Five particles on a line with contact forces, of masses 1, 1, 1, 1 and ∞

In the 1D continuum (ħ = 1), five particles with masses 1, 1, 1, 1 and ∞ have
H = p₁²/2 + p₂²/2 + p₃²/2 + p₄²/2 + δ(x₁₂) + δ(x₁₃) − 4δ(x₁₄) − 2δ(x₁₅) + δ(x₂₃) − 4δ(x₂₄) − 2δ(x₂₅) − 4δ(x₃₄) − 2δ(x₃₅) − 4δ(x₄₅).
E is the bottom of the spectrum, with particle 5 fixed, with no exchange symmetry imposed. Here xᵢⱼ = xᵢ − xⱼ.

Final and intermediate bounds are rounded outwards (lower ones down, upper ones up). Percentage gaps come from the printed bounds.

1. Pairs. If the momentum k is conjugate to a separation x, the lowest level of ak² − gδ(x) is −g²/(4a). A sum of such terms is at least the sum of their minima, and repulsions can be dropped. If each particle splits its kinetic energy equally among its attractive pairs, they get a = 3/8, 1/4, 3/8, 1/4, 3/8, 1/4, 1/8, and E ≥ −(3·16/(3/8) + 3·4/(1/4) + 16/(1/8))/4 = −76.

2. Local energy. The kinks of ψ = exp(−(1/2)(−|x₁₂| − |x₁₃| + 4|x₁₄| + 4|x₁₅| − |x₂₃| + 4|x₂₄| + 4|x₂₅| + 4|x₃₄| + 4|x₃₅| + 8|x₄₅|)) cancel every δ. With the particles in a given order, ψ decays along each gap at a rate that sums the coefficients across it. Let Q = Σ (change of rate at a particle)²/(its mass). With rates in units of 1/2, Hψ/ψ = −(1/8)Q. Up to symmetry the orders are
12345: rates 6, 14, 24, 20; Q = 6² + 8² + 10² + 4² = 216
12354: rates 6, 14, 24, 20; Q = 6² + 8² + 10² + 20² = 600
12435: rates 6, 14, 18, 20; Q = 6² + 8² + 4² + 2² = 120
12453: rates 6, 14, 18, 6; Q = 6² + 8² + 4² + 6² = 152
12534: rates 6, 14, 18, 20; Q = 6² + 8² + 2² + 20² = 504
12543: rates 6, 14, 18, 6; Q = 6² + 8² + 12² + 6² = 280
14235: rates 6, 18, 18, 20; Q = 6² + 12² + 2² = 184
14253: rates 6, 18, 18, 6; Q = 6² + 12² + 6² = 216
15234: rates 6, 18, 18, 20; Q = 6² + 2² + 20² = 440
41235: rates 20, 18, 18, 20; Q = 20² + 2² + 2² = 408
By Barta's inequality the worst order, 12354, gives E ≥ −(1/8)·600 = −75.

3. The same ψ as a trial state. An order's weight is its relative multiplicity (1 unless marked) over the product of its rates:
Σ weights = 1/40320 + 1/40320 + 1/30240 + 1/9072 + 1/30240 + 1/9072 + 1/38880 + 1/11664 + 1/38880 + 1/129600 ≤ 0.00048109,
Σ weights·Q = 216/40320 + 600/40320 + 120/30240 + 152/9072 + 504/30240 + 280/9072 + 184/38880 + 216/11664 + 440/38880 + 408/129600 ≥ 0.12620,
so E ≤ −(1/8)·0.12620/0.00048109 ≤ −32.79.

Result: −75 ≤ E ≤ −32.79. Relative to the trial state's total binding, 32.79, the gaps are 132% (equal shares) and 129% (local energy). Orders equivalent to 12354 hold 5.2% of ψ², and those equivalent to 12453, with the joint largest weight, hold 22.9%.

The same argument bounds each pair of fragments. Their largest Q (0 for one without attraction) add up to one of these values, each shown for one split:
2345 and 1: 7² + 9² + 16² = 386
1235 and 4: 2² + 4² + 6² = 56
1234 and 5: 2² + 4² + 6² + 12² = 200
345 and 12: 8² + 12² = 208
235 and 14: 3² + 5² + 4² + 4² = 66
234 and 15: 3² + 5² + 8² + 4² = 114
123 and 45: 8² = 64
So the break-up threshold is at least −(1/8)·386 = −48.25, which is too low for −32.79 to prove binding.

Second case. Five particles with masses 1, 1, 1, 1 and ∞ have
H = p₁²/2 + p₂²/2 + p₃²/2 + p₄²/2 − 6δ(x₁₂) − 6δ(x₁₃) − δ(x₁₄) − δ(x₁₅) − 6δ(x₂₃) − δ(x₂₄) − δ(x₂₅) − δ(x₃₄) − δ(x₃₅) − δ(x₄₅).

1. Pairs. If each particle splits its kinetic energy equally among its pairs, they get a = 1/4, 1/4, 1/4, 1/8, 1/4, 1/4, 1/8, 1/4, 1/8, 1/8, and E ≥ −(3·36/(1/4) + 3/(1/4) + 4/(1/8))/4 = −119.

2. Local energy. The kinks of ψ = exp(−(1/2)(6|x₁₂| + 6|x₁₃| + |x₁₄| + 2|x₁₅| + 6|x₂₃| + |x₂₄| + 2|x₂₅| + |x₃₄| + 2|x₃₅| + 2|x₄₅|)) cancel every δ. With rates in units of 1/2, Hψ/ψ = −(1/8)Q. Up to symmetry the orders are
12345: rates 15, 18, 9, 8; Q = 15² + 3² + 9² + 1² = 316
12354: rates 15, 18, 9, 5; Q = 15² + 3² + 9² + 5² = 340
12435: rates 15, 18, 19, 8; Q = 15² + 3² + 1² + 11² = 356
12453: rates 15, 18, 19, 15; Q = 15² + 3² + 1² + 15² = 460
12534: rates 15, 18, 18, 5; Q = 15² + 3² + 13² + 5² = 428
12543: rates 15, 18, 18, 15; Q = 15² + 3² + 3² + 15² = 468
14235: rates 15, 18, 19, 8; Q = 15² + 3² + 1² + 11² = 356
14253: rates 15, 18, 19, 15; Q = 15² + 3² + 1² + 15² = 460
15234: rates 15, 19, 18, 5; Q = 15² + 1² + 13² + 5² = 420
41235: rates 5, 18, 19, 8; Q = 5² + 13² + 1² + 11² = 316
By Barta's inequality the worst order, 12543, gives E ≥ −(1/8)·468 = −58.5.

3. The same ψ as a trial state.
Σ weights = 1/19440 + 1/12150 + 1/41040 + 1/76950 + 1/24300 + 1/72900 + 1/41040 + 1/76950 + 1/25650 + 1/13680 = 26/69255 ≤ 0.00037543,
Σ weights·Q = 316/19440 + 340/12150 + 356/41040 + 460/76950 + 428/24300 + 468/72900 + 356/41040 + 460/76950 + 420/25650 + 316/13680 ≥ 0.13705,
so E ≤ −(1/8)·0.13705/0.00037543 ≤ −45.63.

Result: −58.5 ≤ E ≤ −45.63. Relative to the trial state's total binding, 45.63, the gaps are 161% (equal shares) and 28.2% (local energy). Orders equivalent to 12543 hold 3.7% of ψ², and those equivalent to 12354, with the largest weight, hold 21.9%.

The same argument bounds each pair of fragments. Their largest Q add up to one of these values, each shown for one split:
2345 and 1: 9² + 2² + 9² = 166
1235 and 4: 14² + 2² + 14² = 396
1234 and 5: 13² + 1² + 1² + 13² = 340
345 and 12: 3² + 3² + 6² + 6² = 90
235 and 14: 8² + 8² + 1² + 1² = 130
234 and 15: 7² + 7² + 2² = 102
123 and 45: 12² + 12² + 2² = 292
So the break-up threshold is at least −(1/8)·396 = −49.5, which is too low for −45.63 to prove binding.

Third case. Five particles with masses 1, 1, 1, 1 and ∞ have
H = p₁²/2 + p₂²/2 + p₃²/2 + p₄²/2 − 4δ(x₁₂) − 4δ(x₁₃) − 6δ(x₁₄) − δ(x₁₅) − 4δ(x₂₃) − 6δ(x₂₄) − δ(x₂₅) − 6δ(x₃₄) − δ(x₃₅) − 4δ(x₄₅).

1. Pairs. If each particle splits its kinetic energy equally among its pairs, they get a = 1/4, 1/4, 1/4, 1/8, 1/4, 1/4, 1/8, 1/4, 1/8, 1/8, and E ≥ −(3·16/(1/4) + 3·36/(1/4) + 3/(1/8) + 16/(1/8))/4 = −194.

2. Local energy. The kinks of ψ = exp(−(2|x₁₂| + 2|x₁₃| + 3|x₁₄| + |x₁₅| + 2|x₂₃| + 3|x₂₄| + |x₂₅| + 3|x₃₄| + |x₃₅| + 4|x₄₅|)) cancel every δ. With rates in units of 1, Hψ/ψ = −(1/2)Q. Up to symmetry the orders are
12345: rates 8, 12, 12, 7; Q = 8² + 4² + 5² = 105
12354: rates 8, 12, 12, 13; Q = 8² + 4² + 13² = 249
12435: rates 8, 12, 13, 7; Q = 8² + 4² + 1² + 6² = 117
12453: rates 8, 12, 13, 8; Q = 8² + 4² + 1² + 8² = 145
12534: rates 8, 12, 15, 13; Q = 8² + 4² + 2² + 13² = 253
12543: rates 8, 12, 15, 8; Q = 8² + 4² + 7² + 8² = 193
14235: rates 8, 15, 13, 7; Q = 8² + 7² + 2² + 6² = 153
14253: rates 8, 15, 13, 8; Q = 8² + 7² + 2² + 8² = 181
15234: rates 8, 13, 15, 13; Q = 8² + 2² + 2² + 13² = 241
41235: rates 13, 15, 13, 7; Q = 13² + 2² + 2² + 6² = 213
By Barta's inequality the worst order, 12534, gives E ≥ −(1/2)·253 = −126.5.

3. The same ψ as a trial state.
Σ weights = 1/8064 + 1/14976 + 1/8736 + 1/9984 + 1/18720 + 1/11520 + 1/10920 + 1/12480 + 1/20280 + 1/17745 ≤ 0.00082301,
Σ weights·Q = 105/8064 + 249/14976 + 117/8736 + 145/9984 + 253/18720 + 193/11520 + 153/10920 + 181/12480 + 241/20280 + 213/17745 ≥ 0.14023,
so E ≤ −(1/2)·0.14023/0.00082301 ≤ −85.1.

Result: −126.5 ≤ E ≤ −85.1. Relative to the trial state's total binding, 85.1, the gaps are 128% (equal shares) and 48.6% (local energy). Orders equivalent to 12534 hold 6.5% of ψ², and those equivalent to 12345, with the largest weight, hold 15.1%.

The same argument bounds each pair of fragments. Their largest Q add up to one of these values, each shown for one split:
2345 and 1: 6² + 2² + 10² = 140
1235 and 4: 5² + 1² + 5² = 51
345 and 12: 4² + 7² + 2² + 2² = 73
235 and 14: 3² + 3² + 3² + 3² = 36
234 and 15: 5² + 1² + 6² + 1² = 63
123 and 45: 4² + 4² + 4² = 48
So the break-up threshold is at least −(1/2)·140 = −70, and the cluster is bound by at least 15.1.